Certifying the spin gap of an acyclic C₁₂H₁₄ non-Kekulé diradical in the Pariser–Parr–Pople model

The molecule is C₁₂H₁₄, with the SMILES [CH2]C=CC(=C)C(=C)C(C=C)=C[CH2]. Its 12 carbons, numbered in that order, have one π orbital each, and the 11 bonds are 1–2–3–4–5, 6–7, 8–9–10, 11–12, 4–6, 6–8 and 8–11. The Hamiltonian is H = −t Σ hᵢⱼ + U Σ nᵢ↑nᵢ↓ + Σ Vᵢⱼ(nᵢ − 1)(nⱼ − 1), where hᵢⱼ = Σσ (c†ᵢσ cⱼσ + h.c.) hops along a bond. Here t = 2.4 eV and U = 11.26 eV. The geometry is idealized as flat, with bonds of 1.4 Å and 120° angles; 1–2–3–4, 2–3–4–6, 3–4–6–8, 4–6–8–9, 6–8–9–10 and 6–8–11–12 are trans. The last sum has each pair of atoms once. At r Å apart, Vᵢⱼ is Ohno's form U/√(1 + (Ur/14.4)²) rounded to 0.01 eV, which at the shortest distances gives 7.59 eV at 1.40 Å, 5.25 eV at 2.425 Å and 4.68 eV at 2.80 Å.

For 12 π electrons in this finite lattice model, E(S) is the lowest energy with total spin S. Which spin lies lowest, and by how much?

Bounds are rounded outwards (lower ones down, upper ones up). Gaps and ratios come from the rounded numbers.

The Hückel levels are ±5.3318, ±4.1569, ±2.9758, ±2.4000, ±1.7425 and 0 (twice) eV, so 12 free electrons leave an open shell, with two in the two orbitals at 0 eV. That level is spanned by |1⟩ − |3⟩ + |5⟩ and |7⟩ − |8⟩ + |10⟩ + |12⟩, which share no atom. Atoms 1, 3, 5, 6, 9 and 11 form one sublattice, against six in the other, so Ovchinnikov's rule suggests S = 0. The table has the first four of the seven possible spins.

S | multiplets | free electrons | E(S) ≤ (Lanczos vector)
0 | 226,512 | −33.21 | −23.477
1 | 382,239 | −33.21 | −23.411
2 | 196,625 | −29.73 | −20.859
3 | 44,044 | −24.93 | −17.388

The trial states suggest Δ = E(1) − E(0) ≈ 0.066 eV, but a positive lower bound on Δ needs a lower bound on E(1) above −23.477 eV. We minimize ⟨H⟩ over moments for which ⟨A†B⟩ is a positive semidefinite matrix, and verify the dual solution in interval arithmetic. The sector enters as ⟨A†Z⟩ = 0 for Z = Σnᵢ − 12 and the total Sᶻ − S and S⁺, which annihilate a multiplet's top state. Moments are averaged over particle–hole conjugation. Rung 0 draws A and B from 1, cᵢσ, nᵢ, nᵢ↑nᵢ↓, cᵢ↑cᵢ↓ and the spins Sᵢ, and each later rung adds a family, all together with adjoints, spin-rotated images and i ↔ j.

rung | added | moments | seconds | E(0) ≥ | E(1) ≥ | Δ ≥ | Δ ≤
0 | – | 312 and 552 | 0.4 | −33.215 | −33.215 | −9.738 | 9.804
1 | nᵢ↓cᵢ↑ on the 12 atoms | 408 and 750 | 0.7 | −27.971 | −27.394 | −3.917 | 4.560
2 | c†ᵢσ cⱼσ′ and cᵢσ cⱼσ′ on the 11 bonds | 809 and 1730 | 4.5 | −24.871 | −24.372 | −0.895 | 1.460
3 | Sᶻᵢcⱼ↑ + S⁻ᵢcⱼ↓ on the 11 bonds | 1113 and 2338 | 10 | −24.244 | −24.068 | −0.591 | 0.833
4 | nᵢcⱼ↑ on the 11 bonds | 1585 and 3295 | 26 | −24.101 | −23.887 | −0.410 | 0.690

No rung proves Δ > 0: the last leaves 0.476 eV between the bounds on E(1), which is 7.2 times the expected gap. The differences of each rung's two lower bounds, 0.577, 0.499, 0.176 and 0.214 eV from rung 1 on, are only estimates. At rung 2, a rotation-invariant mixture with only ⟨S²⟩ ≥ 2 has 809 moments and gives E(1) ≥ −24.790 eV, a loss of 0.418 eV. Keeping Sᶻ = 1 but dropping the condition on S⁺ gives −24.399 eV, a loss of 0.027 eV.

Some uncertified moments at rung 4, beside the trial states', are:

moment | S = 0, optimum | S = 0, trial | S = 1, optimum | S = 1, trial
⟨Sᶻ₁⟩ | 0.000 | 0.000 | 0.197 | 0.210
⟨Sᶻ₂⟩ | 0.000 | 0.000 | −0.052 | −0.066
⟨Sᶻ₃⟩ | 0.000 | 0.000 | 0.195 | 0.219
⟨Sᶻ₄⟩ | 0.000 | 0.000 | −0.036 | −0.049
⟨Sᶻ₅⟩ | 0.000 | 0.000 | 0.202 | 0.188
⟨Sᶻ₆⟩ | 0.000 | 0.000 | −0.024 | −0.040
⟨Sᶻ₇⟩ | 0.000 | 0.000 | 0.160 | 0.138
⟨Sᶻ₈⟩ | 0.000 | 0.000 | 0.149 | 0.182
⟨h₁₂⟩ | 1.460 | 1.496 | 1.463 | 1.483
⟨h₂₃⟩ | 1.109 | 1.066 | 1.100 | 1.079
⟨h₃₄⟩ | 1.051 | 1.002 | 1.026 | 0.988
⟨h₄₅⟩ | 1.339 | 1.394 | 1.346 | 1.429
⟨h₄₆⟩ | 0.748 | 0.669 | 0.738 | 0.623
⟨h₆₇⟩ | 1.412 | 1.472 | 1.412 | 1.517
⟨h₆₈⟩ | 0.927 | 0.869 | 0.906 | 0.843
⟨h₈₉⟩ | 0.984 | 0.927 | 0.961 | 0.938
electrons per orbital at −2.4000 | 1.919 | 1.919 | 1.919 | 1.917
electrons per orbital at −1.7425 | 1.887 | 1.851 | 1.845 | 1.867
electrons per orbital at 0.0000 | 1.000 | 1.000 | 1.000 | 1.000
electrons per orbital at 1.7425 | 0.113 | 0.149 | 0.155 | 0.133

For the plain Hubbard model on the same graph, in units of t, the first rungs give these lower bounds on Δ.

model | E(0) ≤ | E(1) ≤ | difference | rung 1 | rung 2 | rung 3
Hubbard, U = 1t | −11.244 | −11.234 | 0.010 | −0.137 | −0.129 | −0.047
Hubbard, U = 2t | −9.158 | −9.133 | 0.025 | −0.403 | −0.338 | −0.125
Hubbard, U = 4t | −6.298 | −6.258 | 0.040 | −0.776 | −0.608 | −0.226